Is there a gap in a qubit chain with the move 001 ↔ 100?

Each site of an infinite chain has the states |0⟩, |1⟩, and H = Σhᵢ, where hᵢ acts on 3 consecutive sites as P₁ + 2P₂, with orthogonal projectors on
P₁: |001⟩ − |100⟩
P₂: |111⟩
Bound Δ, the infimum of the positive spectrum over all finite defects and domain walls between zero-energy states.

Lower bounds on the levels εₘ are rounded down.

The moves conserve the count N(1). Up to period 3, the repeating patterns on which no term acts are 0, 01 and 011.

On 4 sites, h₁+h₂ splits the strings on which it acts into connected classes:
0001 0100 (and 1 more with this spectrum): [[1,−1], [−1,1]]/2, eigenvalues 0, 1
0011 1001 1100: [[1,−1,0], [−1,2,−1], [0,−1,1]]/2, eigenvalues 0, 1/2, 3/2
0111 (and 1 more with this spectrum): 2
1111: 4

On 5 sites, h₁+h₂+h₃ has these classes:
00001 00100 10000 (and 3 more with this spectrum): [[1,−1,0], [−1,2,−1], [0,−1,1]]/2, eigenvalues 0, 1/2, 3/2
00010 01000: [[1,−1], [−1,1]]/2, eigenvalues 0, 1
00111 10011 11001 11100: [[5,−1,0,0], [−1,2,−1,0], [0,−1,2,−1], [0,0,−1,5]]/2, characteristic polynomial (x² − 3x + 1)(2x² − 8x + 7), eigenvalues (3 − √5)/2, (4 − √2)/2, (3 + √5)/2, (4 + √2)/2
01110 (and 2 more with this spectrum): 2
01111 (and 1 more with this spectrum): 4
11111: 6

Lower bounds. Let εₘ be the least nonzero level of m consecutive terms with open ends. Terms more than 2 apart commute, so their products are ≥ 0, and ‖h‖ ≤ 2. Squaring the block and adding its translates, as Knabe did, then gives Δ ≥ (mεₘ − 2² × 2)/(m − 2), which no length below makes positive. A semidefinite program also looks for a γ for which H² − γH splits into positive m-term pieces and positive distant products, so Δ ≥ γ.
m | largest matrix | εₘ ≥ | in the class of | unknowns in the program | γ | seconds
3 | 4 | 0.3819 | 00111 | 8 | fails (≈ −0.41) | 0.02
4 | 6 | 0.2928 | 000011 | 29 | fails (≈ −0.35) | 0.03
5 | 10 | 0.1758 | 0000111 | 89 | fails (≈ −0.14) | 0.05
6 | 15 | 0.1758 | 00000111 | 265 | fails (≈ −0.071) | 0.1
7 | 21 | 0.0988 | 000000111 | – | not run | 0.06
8 | 35 | 0.0988 | 0000000111 | – | not run | 0.1
9 | 56 | 0.0624 | 00000000111 | – | not run | 0.2

Upper bounds. H maps a finite defect in such patterns only to other shapes and positions of it, and any positive level among these is at least Δ (z is the Bloch phase per step, tried at ±1). A search of dozens of defects for low levels gave this example:
- …000 1 000… only hops, in steps of 2. On it 2H = 2 − z − z⁻¹. Its rank is 0 at z = 1 but 1 at z = −1. So a band rises continuously from zero, as about 2.0 times the squared change in wave number.

Hence Δ = 0, and no block of any length could give a positive bound.